One electron on the bare nuclei of C₃H₈O₂ (SMILES CC(O)CO)

The 13 nuclei of C₃H₈O₂ are fixed by this idealized Z-matrix, in bohr and degrees:
C1
C2 C1 2.85
O3 C2 2.7 C1 110
C4 C2 2.9 C1 112 O3 120
O5 C4 2.7 C2 109 C1 180
H6 C1 2.05 C2 111 O3 −60
H7 C1 2.05 C2 111 O3 180
H8 C1 2.05 C2 110 O3 60
H9 C2 2.05 C1 111 H6 −175
H10 O3 1.85 C2 107 C1 −60
H11 C4 2.05 C2 111 C1 60
H12 C4 2.05 C2 111 C1 −60
H13 O5 1.85 C4 105 C2 45
One nonrelativistic electron in ℝ³ has H = −½Δ − Σ Zᵢ/rᵢ in atomic units. We enclose the deepest levels of this ion, C₃H₈O₂⁴¹⁺.

Bounds are rounded outwards (lower ones down, upper ones up). Percentages come from the printed numbers.

Near a nucleus Z, the other 12 attract by Φ + U₁ + U₂ + …, where the multipole Uₗ has the angular mean square (Mₗrˡ)²/(2l+1), so M₁ is the field. Its 1s level should be near e = −Z²/2 − Φ. Distances are shown rounded, but all sums use them unrounded.
C1: Φ = 6/2.85 + 8/4.55 + 6/4.77 + 8/7.11 + 3×1/2.05 + 1/4.06 + 1/4.83 + 2×1/5.26 + 1/7.27 ≈ 8.683, so e ≈ −26.683. The fields, 0.74 from C2, 0.39 from O3, 0.26 from C4, 0.24 from H6 and 8 more, combine to M₁ = 1.34; M₂ = 0.265 and M₃ = 0.200.
C2: Φ = 6/2.85 + 8/2.7 + 6/2.9 + 8/4.56 + 2×1/4.06 + 1/4.04 + 1/2.05 + 1/3.69 + 2×1/4.11 + 1/4.56 ≈ 11.096, so e ≈ −29.096. The fields, 1.1 from O3, 0.74 from C1, 0.71 from C4, 0.38 from O5 and 8 more, combine to M₁ = 0.848; M₂ = 0.275 and M₃ = 0.294.
O3: Φ = 6/4.55 + 6/2.7 + 6/4.53 + 8/5.25 + 1/5.06 + 1/6.34 + 1/5.03 + 1/3.77 + 1/1.85 + 1/6.33 + 1/5.05 + 1/4.24 ≈ 8.342, so e ≈ −40.342. The fields, 0.82 from C2, 0.29 from C4, 0.29 from H10, 0.29 from O5 and 8 more, combine to M₁ = 1.53; M₂ = 0.378 and M₃ = 0.161.
C4: Φ = 6/4.77 + 6/2.9 + 8/4.53 + 8/2.7 + 2×1/5.25 + 1/6.54 + 1/4.11 + 1/6.13 + 2×1/2.05 + 1/3.65 ≈ 10.247, so e ≈ −28.247. The fields, 1.1 from O5, 0.71 from C2, 0.39 from O3, 0.26 from C1 and 8 more, combine to M₁ = 1.21; M₂ = 0.325 and M₃ = 0.269.
O5: Φ = 6/7.11 + 6/4.56 + 8/5.25 + 6/2.7 + 2×1/7.72 + 1/8.59 + 1/5.004 + 1/6.90 + 2×1/3.88 + 1/1.85 ≈ 7.682, so e ≈ −39.682. The fields, 0.82 from C4, 0.29 from H13, 0.29 from O3, 0.29 from C2 and 8 more, combine to M₁ = 1.60; M₂ = 0.347 and M₃ = 0.162.

Cutting space into disjoint balls and their exterior, with Neumann conditions, lowers every level. For a nucleus alone in a ball of radius d, the slopes of hydrogen's regular s and p solutions at Zd give floors, in units of Z²: O (d = 1) has its first two levels above −0.501×64 and −0.159×64; C (d = 0.9) has its first two levels above −0.504×36 and −0.183×36; H (d = 0.5) has no level under −3.056. In C2's ball the others attract by at most Σ Z/(distance − 0.9) ≈ 6/1.95 + 8/1.8 + 6/2 + 8/3.66 + 2×1/3.16 + 1/3.14 + 1/1.15 + 1/2.79 + 2×1/3.21 + 1/3.66, which rounds up to 15.8. The exterior's potential is harmonic, so it is lowest on some ball's surface. For each ball, here are that attraction, the floors under its first two levels, and the floor under the potential on its surface.
ball | others | first | second | surface
C1 | 12.0 | −30.2 | −18.6 | −18.7
C2 | 15.8 | −34.0 | −22.4 | −22.5
O3 | 11.8 | −43.9 | −22.0 | −19.8
C4 | 14.5 | −32.7 | −21.1 | −21.2
O5 | 10.8 | −42.9 | −21.0 | −18.8
H13 (the worst H) | 13.6 | −16.7 | – | −15.6
So at most 5 levels lie under ρ = −22.5, set by C2's surface, and the ground energy is at least −43.9, against −882 for the united atom.

With that count, Temple's lower bound lies about σ²/(−22.5 − e) under the energy of a trial function with variance σ². A plain 1s has σ² ≈ M₁²/Z² + 9M₂²/2Z⁴ + 45M₃²/Z⁶. The factor 1 + Σ Uₗ(1/(lZ²) + r/((l+1)Z)), over l ≤ L, cancels those multipoles and gains about 9M₁²/4Z⁴ + 15M₂²/2Z⁶ + 525M₃²/8Z⁸.
C1: σ² ≈ 1.34²/36 + 0.265²/288 + 0.200²/1037 ≈ 0.050, and with every remainder bounded it is at most 0.051, costing 0.051/4.18 = 0.012. Polarizing gains 0.0031 + 1.1×10⁻⁵ + 1.6×10⁻⁶, and leaves σ² ≤ 0.00060, 0.00016, 0.00011 for L = 1, 2, 3.
C2: σ² ≈ 0.848²/36 + 0.275²/288 + 0.294²/1037 ≈ 0.020, and with every remainder bounded it is at most 0.021, costing 0.021/6.60 = 0.0032. Polarizing gains 0.0012 + 1.2×10⁻⁵ + 3.4×10⁻⁶, and leaves σ² ≤ 0.00038, 0.00013, 2.5×10⁻⁵ for L = 1, 2, 3.
O3: σ² ≈ 1.53²/64 + 0.378²/910 + 0.161²/5825 ≈ 0.037, and with every remainder bounded it is at most 0.037, costing 0.037/17.8 = 0.0021. Polarizing gains 0.0013 + 4.1×10⁻⁶ + 1.0×10⁻⁷, and leaves σ² ≤ 0.00023, 2.0×10⁻⁵, 1.4×10⁻⁵ for L = 1, 2, 3.
C4: σ² ≈ 1.21²/36 + 0.325²/288 + 0.269²/1037 ≈ 0.041, and with every remainder bounded it is at most 0.042, costing 0.042/5.75 = 0.0073. Polarizing gains 0.0025 + 1.7×10⁻⁵ + 2.8×10⁻⁶, and leaves σ² ≤ 0.00056, 0.00017, 7.1×10⁻⁵ for L = 1, 2, 3.
O5: σ² ≈ 1.60²/64 + 0.347²/910 + 0.162²/5825 ≈ 0.040, and with every remainder bounded it is at most 0.041, costing 0.041/17.2 = 0.0024. Polarizing gains 0.0014 + 3.4×10⁻⁶ + 1.0×10⁻⁷, and leaves σ² ≤ 0.00020, 2.2×10⁻⁵, 1.6×10⁻⁵ for L = 1, 2, 3.

Lehmann's method treats the 5 functions together: if (H−λ)(H−ρ) is negative on the span of m of them, m levels lie between λ and ρ. Terms between sites are bounded by Cauchy–Schwarz. This and Ritz's upper bounds take 0.6 s of interval arithmetic. The table has each level's enclosure without polarization, its widths before rounding as L grows, and the best enclosure.
level | near | L=0 | widths at L=1, 2, 3 | best | width/Φ
1 | O3 | [−40.3444, −40.3423] | 1×10⁻⁵, 1×10⁻⁶, 7×10⁻⁷ | [−40.3436012, −40.3436004] | 1×10⁻⁵%
2 | O5 | [−39.6842, −39.6818] | 1×10⁻⁵, 1×10⁻⁶, 8×10⁻⁷ | [−39.6832507, −39.6832497] | 1×10⁻⁵%
3 | C2 | [−29.0991, −29.0959] | 6×10⁻⁵, 2×10⁻⁵, 4×10⁻⁶ | [−29.097232, −29.097228] | 4×10⁻⁵%
4 | C4 | [−28.2540, −28.2466] | 0.0001, 3×10⁻⁵, 1×10⁻⁵ | [−28.24924, −28.24922] | 0.0002%
5 | C1 | [−26.696, −26.683] | 0.0001, 4×10⁻⁵, 2×10⁻⁵ | [−26.68650, −26.68647] | 0.0003%

The O levels spread over at least 0.660, from O3 up to O5. The C levels spread over at least 2.41, from C2 up to C1. To more digits C1's e is in [−26.6833435, −26.6833434], so level 5 lies between 0.00312 and 0.00316 below it. The balls' −43.9 was 8.8% too low.